Order of two Bloch levels at Γ in an orthorhombic lattice with space group Pna2₁

A particle in the infinite continuum has H = −∇² + V, with

V = −0.8 C₁ − 0.8 C₂ + 0.8 C₃ − 0.4 C₄
C₁ = cos x cos y
C₂ = sin y sin z
C₃ = sin x cos y sin z
C₄ = sin 2x cos z

The coordinates are the phases bᵢ·r of the cell's reciprocal basis, so ∇² = ∂x² + 1.5∂y² + 2∂z², with energies in units of ħ²b₁²/2m. Reciprocal vectors G = (h, j, l) have integer entries, and |G|² = h² + 1.5j² + 2l².

At Bloch vector k = (0, 0, 0), sector A is even under (x, y, z) → (−x, −y, z + π), and odd under (−x + π, y + π, z + π). Sector B is even under (−x + π, y + π, z + π), and odd under (x + π, −y + π, z). Bound their lowest levels, E_A and E_B, and Δ = E_B − E_A.

Bounds are rounded outwards (lower ones down, upper ones up), and each term in a sum's upper bound is rounded up. Percentages, and bounds on Δ for this V, come from the printed numbers.

Term by term V ≥ −(0.8×1 + 0.8×1 + 0.8×1 + 0.4×1) = −2.8, and subdividing the cell proves V ≥ v = −1.47.

Sector A has symmetrized waves of kinetic energy 1, 1.5, 2.5, …, of which seven are needed.

function | kinetic energy t | mean square
f₁ = cos x | 1 | 1/2
f₂ = cos y | 1.5 | 1/2
f₃ = sin x cos z | 3 | 1/4
f₄ = cos x sin y sin z | 4.5 | 1/8
f₅ = cos 2x cos y | 5.5 | 1/4
f₆ = sin 2x cos y sin z | 7.5 | 1/8
f₇ = sin 3x cos z | 11 | 1/4

C₁f₁ = (1/2) f₂ + (1/2) f₅
C₂f₁ = f₄
C₃f₁ = (1/2) f₆
C₄f₁ = (1/2) f₃ + (1/2) f₇
Vf₁ = −0.4 f₂ − 0.2 f₃ − 0.8 f₄ − 0.4 f₅ + 0.4 f₆ − 0.2 f₇

So f₁ has energy θ = 1, and squared couplings (after normalization) w₂ = 0.4² = 0.16, w₃ = 0.2²/2 = 0.02, w₄ = 0.8²/4 = 0.16, w₅ = 0.4²/2 = 0.08, w₆ = 0.4²/4 = 0.04 and w₇ = 0.2²/2 = 0.02. W = V − v is nonnegative with mean 1.47 in f₁, so Cauchy–Schwarz gives W ≥ |Wf₁⟩⟨Wf₁|/⟨f₁, Wf₁⟩ (Aronszajn). This rank-one term lifts the lowest level of −∇² + v from −0.47 to at least E, for any E between that and the next level, 0.03, at which Σ w/(t + v − E) ≤ 1.47²/(E + 0.47) − 1.47. At E = −0.02 the left side is 0.16/0.05 + 0.02/1.55 + 0.16/3.05 + 0.08/4.05 + 0.04/6.05 + 0.02/9.55 ≤ 3.200 + 0.013 + 0.053 + 0.020 + 0.007 + 0.003 = 3.296 and the right is at least 3.332, so E_A ≥ −0.02. V averages 0 in f₂, so f₁ + u f₂ has energy (1 − 0.8 u + 1.5 u²)/(1 + u²), and u = 0.55 gives E_A ≤ 0.78.

Sector B starts at t = 1, 2.5, 3, …, of which seven are needed.

function | t | mean square
g₁ = sin x | 1 | 1/2
g₂ = cos x cos z | 3 | 1/4
g₃ = cos y sin z | 3.5 | 1/4
g₄ = sin x sin y sin z | 4.5 | 1/8
g₅ = sin 2x cos y | 5.5 | 1/4
g₆ = cos 2x cos y sin z | 7.5 | 1/8
g₇ = cos 3x cos z | 11 | 1/4

C₁g₁ = (1/2) g₅
C₂g₁ = g₄
C₃g₁ = (1/2) g₃ − (1/2) g₆
C₄g₁ = (1/2) g₂ − (1/2) g₇
Vg₁ = −0.2 g₂ + 0.4 g₃ − 0.8 g₄ − 0.4 g₅ − 0.4 g₆ + 0.2 g₇

Here θ = 1, and w₂ = 0.2²/2 = 0.02, w₃ = 0.4²/2 = 0.08, w₄ = 0.8²/4 = 0.16, w₅ = 0.4²/2 = 0.08, w₆ = 0.4²/4 = 0.04 and w₇ = 0.2²/2 = 0.02. Now W has mean 1.47, and E = 0.82 lies between −0.47 and 1.03. The sum is 0.02/0.71 + 0.08/1.21 + 0.16/2.21 + 0.08/3.21 + 0.04/5.21 + 0.02/8.71 ≤ 0.029 + 0.067 + 0.073 + 0.025 + 0.008 + 0.003 = 0.205, against 1.47²/1.29 − 1.47 ≥ 0.205, so E_B ≥ 0.82. V averages 0 in g₄, so g₁ + u g₄ has energy (1 − 0.4 u + 1.125 u²)/(1 + 0.25 u²), and u = 0.23 gives E_B ≤ 0.96.

So far 0.04 ≤ Δ ≤ 0.98, which already puts A lower. Now let P project on a sector's n functions of least kinetic energy, listed above or not. Ritz's upper bound ignores the rest. Schur's lower bound keeps the couplings to them, but lowers V to −1.47 among them. Aronszajn's lowers W = V + 1.47 ≥ 0 to WP(PWP)⁻¹PW, and also bounds the second level, which Temple's inequality needs.

sector | n | Ritz (upper) | Schur | Aronszajn | Temple | (upper − best lower)/splitting | time
A | 1 | 1.00 | −0.13 | −0.02 | −51.72 | 554% | 18 ms
A | 3 | 0.78 | 0.64 | 0.66 | 0.21 | 65% | 59 ms
A | 7 | 0.731 | 0.694 | 0.695 | 0.537 | 20% | 17 ms
A | 18 | 0.7047 | 0.7023 | 0.7023 | 0.6818 | 1.3% | 90 ms
A | 43 | 0.702718 | 0.702676 | 0.702676 | 0.701967 | 0.023% | 28 ms
A | 97 | 0.70267959 | 0.70267949 | 0.70267949 | 0.70267646 | 5.4×10⁻⁵% | 0.1 s
B | 1 | 1.00 | 0.80 | 0.82 | −12.34 | 98% | 15 ms
B | 4 | 1.00 | 0.81 | 0.83 | 0.60 | 92% | 21 ms
B | 9 | 0.896 | 0.884 | 0.884 | 0.842 | 6.5% | 12 ms
B | 22 | 0.8891 | 0.8863 | 0.8864 | 0.8705 | 1.5% | 25 ms
B | 50 | 0.886744 | 0.886731 | 0.886731 | 0.886571 | 0.0071% | 40 ms
B | 111 | 0.88673237 | 0.88673229 | 0.88673229 | 0.88673059 | 4.3×10⁻⁵% | 0.1 s

Hence 0.18405270 ≤ Δ ≤ 0.18405288, and A is lower. Among all the levels at this k (uncertified), E_A is band 2 and E_B is band 3.

First-order perturbation theory gives Δ = 0, missing the splitting. Second order gives 1 − 0.16/0.5 − 0.02/2 − 0.16/3.5 − 0.08/4.5 − 0.04/6.5 − 0.02/10 ≈ 0.59835 for A, which is provably too low, by about 57% of |Δ|. For B it gives 1 − 0.02/2 − 0.08/2.5 − 0.16/3.5 − 0.08/4.5 − 0.04/6.5 − 0.02/10 ≈ 0.88635, which is provably too low, by about 0.21% of |Δ|.

With λV in place of V, the two unrounded second-order sums predict Δ ≈ 0.288 λ².

λ | predicted | certified Δ
−1 | 0.288 | [0.184, 0.185]
0.25 | 0.0180 | [0.0172, 0.0173]
0.5 | 0.0720 | [0.0616, 0.0617]
1 | 0.288 | [0.184, 0.185]
2 | 1.15 | [0.412, 0.413]
4 | 4.61 | [0.577, 0.578]